A donor in a prolate valley and a magnetic field

The masses along x, y and z are 1, 1 and 5. In effective atomic units H = ½(p_x + A_x)² + ½(p_y + A_y)² + 0.1p_z² − 1/r, with A = 0.025(−y, x, 0) for a field B = 0.05. Enclose E, the lowest level with L_z = m = 0 and odd parity under z → −z, in the 3D continuum.

Bounds are rounded outwards (lower ones down, upper ones up), and each ε up to which W ≥ 0 is proved is rounded down. Gaps and percentages come from the printed numbers.

Without the attraction the spectrum starts at E₀ = 0.025, the lowest Landau level.

Lowering every inverse mass to 0.2 and dropping the harmonic term leaves a Coulomb level with n = 2, so E ≥ −1/(2·0.2·2²) ≥ −0.6250. The kinetic energy contains 0.1(p_x² + p_y² + p_z²) and 0.4(p_x² + p_y²). Each can take part of the charge, as a Coulomb problem in 3 and 2 dimensions with n ≥ 2 and 1/2. Shares in the ratio 0.8 : 0.2 give E ≥ −1/2 ≥ −0.5000. From above, the trial function r e^(−λr) with nℓ = 2p has ⟨H⟩ = 0.26λ² − 0.5λ + 0.0009375/λ², and λ = 0.97 gives E ≤ −0.2393.

To prove E ≥ ε, show that H − ε has no negative eigenvalue. For a share t of the kinetic energy, write H − ε = [t(p² + λ²)/2 − 1/r] + W. The bracket is diagonal in the Sturmians, which are Coulomb functions with the common exponent λ and ⟨1/r⟩ = 1. Its entries are tλn − 1, with n = radial nodes + ℓ + 1, so only the first few are negative. W is a sum of squares ‖Xψ‖². Projecting each Xψ on a few Sturmians can only lower it, and leaves a finite matrix (Bazley–Fox).

Take t = 0.2, λ = 1.95 and ε = −0.3603, so that W = 0.4|p_x − ip_y − 0.025i(x − iy)|² + 0.0000625(x² + y²) + 0.00005 in this sector, where |X|² means X†X. Drop the last term, which is positive. Let c₁ to c₈ be ψ's coefficients on (nℓ) = 2p, 3p, 4p, 4f, 5p, 5f, 6p, 6f. The bracket is nonnegative on all others, and on these it gives
  −0.22c₁² + 0.17c₂² + 0.56c₃² + 0.56c₄² + 0.95c₅² + 0.95c₆² + 1.34c₇² + 1.34c₈².
Projected on n ≤ 4, the term in |p_x − ip_y − 0.025i(x − iy)|² adds
  0.5740(c₁ + 0.4056c₂ − 0.3214c₃ + 0.9810c₄ − 0.1817c₅ + 0.3520c₆ + 0.003020c₇ − 0.004843c₈)²
  + 0.5442(c₂ + 0.05393c₃ − 0.03256c₄ − 0.4960c₅ + 0.9616c₆ + 0.008045c₇ − 0.01290c₈)².
The term in x² + y² adds
  5.057e-5(c₁ − (3/2)c₂ + (3√10/10)c₃ − (2√10/5)c₄ − (√5/10)c₅ + (√5/5)c₆)²
  + 8.850e-5(c₂ − (3√10/5)c₃ + (8√10/35)c₄ + (3√5/5)c₅ − (22√5/35)c₆ − (2√35/35)c₇ + (6√10/35)c₈)².
The sum has the diagonal 0.354, 0.809, 0.621, 1.11, 1.10, 1.52, 1.34, 1.34. Eliminating c₈ down to c₁ gives the pivots 1.34, 1.34, 1.52, 1.05, 1.09, 0.591, 0.517, 0.034. With no negative pivots, E ≥ −0.3603.

Now every square is projected on n ≤ N + 1 and ℓ ≤ max ℓ + 1. The upper bound is Rayleigh–Ritz's on n ≤ N, with its own λ, and both are checked in interval arithmetic.
N | max ℓ | functions | λ | t | lower | upper | gap/binding | seconds, given λ
2 | 1 | 1 | 1.9 | 0.2 | −0.343 | −0.239 | 0.33 | 0.05
3 | 2 | 2 | 1.9 | 0.19 | −0.345 | −0.239 | 0.33 | 0.05
4 | 3 | 4 | 1.8 | 0.197 | −0.2998 | −0.2823 | 0.055 | 0.06
6 | 5 | 9 | 2 | 0.15 | −0.2937 | −0.2903 | 0.011 | 0.07
8 | 7 | 16 | 2.5 | 0.1 | −0.29243 | −0.29179 | 0.0020 | 0.08
11 | 10 | 30 | 2.5 | 0.1 | −0.292146 | −0.292035 | 3.5e-4 | 0.07
15 | 14 | 56 | 3 | 0.07 | −0.2920925 | −0.2920843 | 2.6e-5 | 0.07
21 | 18 | 108 | 3 | 0.07 | −0.29208768 | −0.29208696 | 2.3e-6 | 0.1
29 | 22 | 198 | 4 | 0.039 | −0.292087118 | −0.292087070 | 1.5e-7 | 0.1
λ and t are only roughly tuned in each row, so a row can do worse than an earlier bound. The binding energy obeys 0.317087070 ≤ E₀ − E ≤ 0.317087118, and relative gaps use its lower end. The earlier lower bounds fall short of the best upper one by 105% (heaviest mass), 66% (split charge) and 22% (the worked projection).

At N = 15 and ε = −0.2920925, W = 0.465|p_x − ip_y − 0.025i(x − iy)|² + 0.000021875(x² + y²) + 0.065p_z² + 0.0003425. Without the term in |p_x − ip_y − 0.025i(x − iy)|², the bound is −0.89; without x² + y², the bound is −0.292177; without p_z², the bound is −0.46.

Keeping only the lowest angular momenta, at N = 15 and the same λ, with t searched afresh:
max ℓ | its weight in ψ at N = 29 (uncertified) | lower | upper
1 | 0.8648 | −0.376 | −0.239
3 | 0.1206 | −0.3010 | −0.2832
5 | 0.0131 | −0.29304 | −0.2908
7 | 0.0013 | −0.29220 | −0.29192
9 | 1.4e-4 | −0.292104 | −0.292066

At N = 15 and λ = 3, a small t leaves more Sturmians with tλn < 1, and a large t makes W ≥ 0 fail sooner:
t | 1/(tλ) | W ≥ 0 is proved up to ε = | lower
0.007 | 47.6 | −0.0067 | none found
0.02 | 16.7 | −0.0655 | −0.2920945
0.04 | 8.33 | −0.1560 | −0.2920936
0.07 | 4.76 | −0.2918 | −0.2920925
0.13 | 2.56 | −0.5633 | −0.564

The best Ritz function's moments (uncertified), with the first trial's in brackets, are ⟨1/r⟩ ≈ 0.589 (0.485), ⟨x² + y²⟩ ≈ 3.85 (3.19), ⟨z²⟩ ≈ 1.93 (4.78), ⟨p_x² + p_y²⟩ ≈ 0.320 (0.376) and ⟨p_z²⟩ ≈ 1.36 (0.565).

Other levels, bounded the same way:
sector | level | lower | upper | level − E ≥ | ≤
m = 0, even in z | 1 | −0.79075 | −0.79073 | −0.49867 | −0.49864
m = −1, even in z | 1 | −0.18117 | −0.18114 | 0.11091 | 0.11095
m = −1, odd in z | 1 | −0.11405 | −0.11403 | 0.17803 | 0.17806

The sector's lowest level of H + gp_z² is concave in g, and its slope is the mean ⟨p_z²⟩. So the chords between lower bounds at ±g and E ≤ −0.292087070 enclose that mean.
g | lower at g | lower at −g | mean ≥ | ≤
0.03 | −0.257767706 | −0.342742702 | 1.14 | 1.69
0.003 | −0.288094038 | −0.296235131 | 1.331 | 1.383
0.0003 | −0.291681005 | −0.292494779 | 1.3535 | 1.3591